Bottom of the lowest band, from local energies, in a body-centred cubic lattice with space group Ia3̄

A particle in the infinite continuum has H = −∇² + V, where

V = 2.5 C₁ + 5 C₂
C₁ = cos 2x + cos 2y + cos 2z
C₂ = sin 2x cos y sin z + cyclic

Lengths are in units of a/2π and energies of (2πħ/a)²/2m, for a cube of side a. Reciprocal vectors G = (h, j, l) have integer entries with h + j + l even, and |G|² = h² + j² + l². Bound the least energy E₀, which is measured from V's mean. “+ cyclic” adds the two images, under x → y → z → x, of all the terms before it in its sum.

Bounds are rounded outwards (lower ones down, upper ones up). Percentages come from the printed numbers.

Term by term V ≥ −(2.5×3 + 5×3) = −22.5, and subdividing the cell proves V ≥ v = −7.51. To improve on E₀ ≥ −7.51, write H = (∇ + ∇S)†·(∇ + ∇S) + ε, with S real and periodic. Here ε = V + ∇²S − |∇S|² is the local energy of exp(−S). The first term is nonnegative and annihilates exp(−S), so min ε ≤ E₀ ≤ max ε (Barta).

Build S from C₁ and C₂. Each symmetrized wave C below has −∇²C = tC, so its coefficient in ∇Cᵢ·∇Cⱼ is that in CᵢCⱼ times (tᵢ + tⱼ − t)/2.

wave | t | size at most
C₁ | 4 | 3
C₂ | 6 | 3
C₃ = cos(2x + 2y) + cos(2x − 2y) + cyclic | 8 | 6
C₄ = sin 3x sin 2y cos z + cyclic | 14 | 3
C₅ = cos 3x sin y sin 2z + cyclic | 14 | 3
C₆ = cos 4x + cos 4y + cos 4z | 16 | 3
C₇ = sin 4x cos y sin z + cyclic | 18 | 3
C₈ = cos(4x + 2y) + cos(4x − 2y) + cyclic | 20 | 6
C₉ = cos(4x + 2z) + cos(4x − 2z) + cyclic | 20 | 6
C₁₀ = cos 3x sin 3y sin 2z + cyclic | 22 | 3
C₁₁ = cos 4x cos 2y cos 2z + cyclic | 24 | 3

C₁² = 3/2 + C₃ + (1/2) C₆, so |∇C₁|² = 6 − 2 C₆
C₁C₂ = (1/2) C₄ + (1/2) C₅ + (1/2) C₇, so ∇C₁·∇C₂ = −C₄ − C₅ − 2 C₇
C₂² = 3/8 + (1/4) C₂ − (1/16) C₃ + (1/4) C₄ − (1/4) C₅ − (1/8) C₆ − (1/16) C₈ + (1/16) C₉ − (1/4) C₁₀ + (1/8) C₁₁, so |∇C₂|² = 9/4 + (3/4) C₂ − (1/8) C₃ − (1/4) C₄ + (1/4) C₅ + (1/4) C₆ + (1/4) C₈ − (1/4) C₉ + (5/4) C₁₀ − (3/4) C₁₁

For S = s₁C₁ + s₂C₂, ε has mean −6 s₁² − 2.25 s₂², and its terms include C₁ times 2.5 − 4 s₁ and C₂ times 5 − 6 s₂ − 0.75 s₂².

The coefficients 0.625 and 5/6 would make ∇²S cancel V. Tuned for a term-by-term estimate, S = 0.09 C₁ + 0.72 C₂ gives
ε = −1.215 + 2.14 C₁ + 0.2912 C₂ + 0.0648 C₃ + 0.2592 C₄ − 0.1134 C₆ + 0.2592 C₇ − 0.1296 C₈ + 0.1296 C₉ − 0.648 C₁₀ + 0.3888 C₁₁.
The waves add up to at most 14.244 in size, so E₀ ≥ −15.46, which is no better than v.

Tuned for the true minimum, S = 0.36 C₁ + 0.45 C₂ gives
ε = −1.233225 + 1.06 C₁ + 2.148125 C₂ + 0.0253125 C₃ + 0.374625 C₄ + 0.273375 C₅ + 0.208575 C₆ + 0.648 C₇ − 0.050625 C₈ + 0.050625 C₉ − 0.253125 C₁₀ + 0.151875 C₁₁.
Subdivision proves −3.59 ≤ ε ≤ 4.1 everywhere.

Since min ε is concave in S, it can be maximized numerically, and then proved by subdivision. The listed waves join S in order of their terms' sizes in the last ε above. The shortfall is measured from the upper end of −2.7636 ≤ E₀ ≤ −2.7635, which Ritz's method and a Schur complement give in 629 fully symmetric functions (the ground state is positive, so it has that symmetry).

waves in S | rounded coefficients of C₁, C₂ | E₀ ≥ | relative shortfall | time
C₁ and C₂ | 0.36, 0.45 | −3.59 | 30% | 3.6 s
+ C₄, C₇ | 0.40, 0.51 | −3.43 | 24% | 0.7 s
+ C₅, C₆, C₁₀ | 0.46, 0.56 | −3.08 | 11% | 0.7 s
+ C₃, C₈, C₉, C₁₁ | 0.46, 0.57 | −2.99 | 8.2% | 0.9 s
+ 11 more from the previous row's ε | 0.50, 0.63 | −2.855 | 3.3% | 1.7 s

Second-order perturbation theory gives −2.5²×(3/2)/4 − 5²×(3/8)/6 ≈ −3.906, which is provably too low, by about 41% of |E₀|.

Scale V by λ, and compare the first row's bound and relative shortfall with those of the Schur complement on the 3 functions of least t, which lowers λV among the rest to a floor proved afresh for each λ. Barta's bounds use the unrounded coefficients.

λ | E₀ at most | floor of λV | rounded coefficients in S | Barta | Schur
0.25 | −0.23226 | −1.88 | 0.13, 0.17 | −0.414 (78%) | −0.23325 (0.43%)
1 | −2.7635 | −7.51 | 0.36, 0.45 | −3.59 (30%) | −3.37 (22%)
4 | −19.5 | −30.1 | 0.80, 1.0 | −21.2 (8.7%) | −30.7 (57%)
16 | −99.4 | −121 | 1.6, 2.2 | −101.6 (2.2%) | −147.1 (48%)

Barta's bound is the higher only at λ = 4 and 16.